Valence bonds for a Heisenberg magnet on a sawtooth ring of three triangles

Site i has spin sᵢ and spin vector Sᵢ (ħ = 1). Enclose the lowest level E₀ of total spin 0, for
  (a) H = 2S₁·S₂ + S₁·S₃ + S₁·S₅ + S₁·S₆ + S₂·S₃ + S₃·S₄ + S₃·S₅ + 2S₄·S₅ + S₅·S₆, with all spins 1/2
  (b) H = −S₁·S₂ + 2S₁·S₃ + 3S₁·S₅ − S₁·S₆ + 2S₂·S₃ + 2S₃·S₄ + 2S₃·S₅ − S₄·S₅ − S₅·S₆, with all spins 1/2
  (c) H = S₁·S₂ + 3S₁·S₃ + 3S₁·S₅ + S₁·S₆ + S₂·S₃ + S₃·S₄ + 3S₃·S₅ + S₄·S₅ + S₅·S₆, with all spins 1/2

Bounds, including those on percentages, are rounded outwards (lower ones down, upper ones up). Percentages come from the rounded numbers as printed.

(a) Let (i j) be the singlet ↑ᵢ↓ⱼ − ↓ᵢ↑ⱼ. A basis is a = (1 2)(3 4)(5 6), b = (1 6)(2 3)(4 5), c = (1 2)(3 6)(4 5), d = (1 4)(2 3)(5 6), e = (1 6)(2 5)(3 4). The operator Tᵢⱼ = ½ − 2Sᵢ·Sⱼ is 1 minus the swap, and crossed bonds reduce by (1 3)(2 4) = (1 2)(3 4) + (1 4)(2 3). It turns a, b, c, d, e into
  T₁₂: 2a, −c, 2c, −a, −a
  T₁₃: a + d, b + c, b + c, a + d, −a − b − c − d
  T₁₅: a + e, b + d, −a − b − d − e, b + d, a + e
  T₁₆: −e, 2b, −b, −b, 2e
  T₂₃: −d, 2b, −b, 2d, −b
  T₃₄: 2a, −e, −a, −a, 2e
  T₃₅: a + c, b + e, a + c, −a − b − c − e, b + e
  T₄₅: −c, 2b, 2c, −b, −b
  T₅₆: 2a, −d, −a, 2d, −a
Here H = 11/4 + K/2 with K = −2T₁₂ − T₁₃ − T₁₅ − T₁₆ − T₂₃ − T₃₄ − T₃₅ − 2T₄₅ − T₅₆, and
  Ka = −11a + c
  Kb = −11b + c
  Kc = 2a + 2b − 10c + d + e
  Kd = 3a + 3b + c − 6d + e
  Ke = 3a + 3b + c + d − 6e

The characteristic polynomial is x⁵ + 44x⁴ + 754x³ + 6260x² + 25021x + 38192 = (x + 7)(x + 11)(x³ + 26x² + 209x + 496). At x = −12.21 − u, x³ + 26x² + 209x + 496 is −(u³ + 10.63u² + 21.3323u + 0.0202…), which has no zero for u ≥ 0, and at x = −12.2 it has the other sign, 0.192. The factor x + 11 vanishes at −11 and x + 7 vanishes at −7. So the lowest root lies between −12.21 and −12.2. Hence −3.355 ≤ E₀ ≤ −3.35. The best single pairing, (1 2)(3 6)(4 5), has −3, so resonance supplies between 10% and 11% of E₀.

(b) Here H = 7/4 + K/2 with K = T₁₂ − 2T₁₃ − 3T₁₅ + T₁₆ − 2T₂₃ − 2T₃₄ − 2T₃₅ + T₄₅ + T₅₆, and
  Ka = −7a − 3c − 4e
  Kb = −7b − 3c − 4d
  Kc = 2a + 2b + 3d + 3e
  Kd = a − 3b + 2c − 7d + 2e
  Ke = −3a + b + 2c + 2d − 7e

The characteristic polynomial is x⁵ + 28x⁴ + 266x³ + 968x² + 821x − 1316 = (x² + 16x + 47)(x³ + 12x² + 27x − 28). At x = −9 − u, x³ + 12x² + 27x − 28 is −(u³ + 15u² + 54u + 28). The lowest root is −8 − √17 ≈ −12.1231. Hence E₀ = −9/4 − √17/2 ≈ −4.3116. The best single pairing, (1 5)(2 6)(3 4), has −15/4, so resonance supplies about 13% of E₀.

(c) Here H = 15/4 + K/2 with K = −T₁₂ − 3T₁₃ − 3T₁₅ − T₁₆ − T₂₃ − T₃₄ − 3T₃₅ − T₄₅ − T₅₆, and
  Ka = −15a − 2c − 2d − 2e
  Kb = −15b − 2c − 2d − 2e
  Kc = 2a + 2b − 10c + 3d + 3e
  Kd = 2a + 2b + 3c − 10d + 3e
  Ke = 2a + 2b + 3c + 3d − 10e

The characteristic polynomial is x⁵ + 60x⁴ + 1422x³ + 16600x² + 95121x + 212940 = (x + 7)(x + 12)(x + 13)²(x + 15). The lowest root is −15. Hence E₀ = −15/4 = −3.75. The best single pairing, (1 6)(2 4)(3 5), has −3, so resonance supplies about 20% of E₀. An eigenvector is −a + b.